Quantum Max Cut on a 3-regular graph with 12 vertices and 18 edges, with weights

On 12 qubits, hᵢⱼ = (1 − SWAPᵢⱼ)/2 projects on a singlet. Bound the top eigenvalue λ of Σ w hᵢⱼ over the 18 edges:
w = 3 on 1–2, 1–9, 4–5, 5–6, 6–7, 8–9
w = 2 on 3–11, 6–12, 9–10
w = 1 on 1–10, 2–3, 2–8, 3–4, 4–7, 5–12, 7–8, 10–11, 11–12

Bounds are rounded outwards (lower ones down, upper ones up). Percentages come from the printed bounds, and the share of λ that the matching achieves is rounded down.

Any state's score bounds λ from below. A maximum cut, {1,3,5,7,8,10,12} | {2,4,6,9,11}, misses 1–10, 5–12, 7–8, and scores 30/2 as a product state. Singlets on the matching 1–2, 3–11, 4–5, 6–7, 8–9 leave 1/4 on the other edges, and score 14 + 19/4 = 18.75.

From above, a star of d edges has Σh ≤ (d+1)/2, so the positive parts of 2⟨h⟩ − 1 form a fractional matching. Its dual, yᵢ + yⱼ ≥ w with y = 3 on {1,5}, 2 on {6,9} and 1 on {3,7,8,11} (0 elsewhere), gives λ ≤ (33 + 14)/2 = 23.5.

Squares of Hermitian operators are nonnegative, and expand by h² = h and {hᵢⱼ, hᵢₖ} = (hᵢⱼ + hᵢₖ − hⱼₖ)/2. Images are under (1 5)(2 4)(6 9)(7 8)(10 12).
  (4 − 3h₁,₂ − 2h₁,₉ − h₁,₁₀)² = 16 − 10.5h₁,₂ − 8h₁,₉ − 4.5h₁,₁₀ − 3h₂,₉ − 1.5h₂,₁₀ − h₉,₁₀, weight 39, 2 images
  (7 − 5h₁,₂ − 3h₂,₃ − 2h₂,₈)² = 49 − 32.5h₁,₂ − 22.5h₂,₃ − 16h₂,₈ − 7.5h₁,₃ − 5h₁,₈ − 3h₃,₈, weight 12, 2 images
  (4 − h₂,₈ − 2h₇,₈ − 3h₈,₉)² = 16 − 4.5h₂,₈ − 8h₇,₈ − 10.5h₈,₉ − h₂,₇ − 1.5h₂,₉ − 3h₇,₉, weight 17, 2 images
  (7 − 3(h₁,₉ + h₉,₁₀) − 4h₈,₉)² = 49 − 22.5(h₁,₉ + h₉,₁₀) − 28h₈,₉ − 6(h₁,₈ + h₈,₁₀) − 4.5h₁,₁₀, weight 22, 2 images
  (9 − 7h₃,₁₁ − 3(h₁₀,₁₁ + h₁₁,₁₂))² = 81 − 56h₃,₁₁ − 30(h₁₀,₁₁ + h₁₁,₁₂) − 10.5(h₃,₁₀ + h₃,₁₂) − 4.5h₁₀,₁₂, weight 9
The weighted sum is ≥ 0, with constant 2×39×16 + 2×12×49 + 2×17×16 + 2×22×49 + 9×81 = 5853. Dropping non-edges, each coefficient of −h should reach 269w:
  1–2, 4–5: 39×10.5 + 12×32.5 = 799.5, short by 7.5 each
  1–9, 5–6: 39×8 + 22×22.5 = 807
  1–10, 5–12: 39×4.5 + 22×4.5 = 274.5
  2–3, 3–4: 12×22.5 = 270
  2–8, 4–7: 12×16 + 17×4.5 = 268.5, short by 0.5 each
  3–11: 9×56 = 504, short by 34
  6–7, 8–9: 17×10.5 + 22×28 = 794.5, short by 12.5 each
  6–12, 9–10: 39×1 + 22×22.5 = 534, short by 4 each
  7–8: 2×17×8 = 272
  10–11, 11–12: 9×30 = 270
Since h ≤ 1, λ ≤ (5853 + 83)/269 < 22.0670.

Diagonalization certifies 20.7885 ≤ λ ≤ 20.7886. Measured from the lower end, the stars are 13% off and these squares 6.2%. At level k of a hierarchy, a semidefinite program finds the best sum of squares of degree-k polynomials in Paulis or swaps:
  Pauli level 1 (36 moments): λ ≤ 28.8014, 39% off
  swap level 1 (796 moments, 0.2 s): λ ≤ 21.0504, 1.3% off
  Pauli level 2 (796 moments, 0.5 s): λ ≤ 20.8593, 0.34% off

Uncertified ⟨h⟩ at swap level 1 (in brackets, the top eigenstate), for one edge of each symmetry class: 0.87 (0.88) on 1–2, 0.57 (0.57) on 1–9, 0.22 (0.18) on 1–10, 0.43 (0.35) on 2–3, 0.53 (0.56) on 2–8, 0.83 (0.85) on 3–11, 0.79 (0.83) on 6–7, 0.52 (0.47) on 6–12, 0.51 (0.28) on 7–8, 0.54 (0.52) on 10–11. The relaxation puts 17.534 on the 55 pairs within {1…11}, where a total spin ≥ 1/2 allows (11 − 1)(11 + 3)/8 = 17.5. That constraint with its symmetry images gives 21.0477, closing 1% of the gap.

Total spin 6 scores 0. For each lower total spin S, the top eigenvalue, and its bound from swap level 1 with ⟨hS²⟩ = S(S+1)⟨h⟩ imposed:
  S = 5, irrep [11,1], dimension 12 − 1 = 11: 6.120; bound 6.200
  S = 4, irrep [10,2], dimension 66 − 12 = 54: 12.125; bound 12.205
  S = 3, irrep [9,3], dimension 220 − 66 = 154: 15.507; bound 16.317
  S = 2, irrep [8,4], dimension 495 − 220 = 275: 18.352; bound 19.263
  S = 1, irrep [7,5], dimension 792 − 495 = 297: 20.789; bound 20.942
  S = 0, irrep [6,6], dimension 924 − 792 = 132: 20.660; bound 20.866
Only S = 0 and 1 have bounds reaching λ.

By the printed squares alone, the matching achieves 18.75/22.0670 ≥ 84.9% of λ.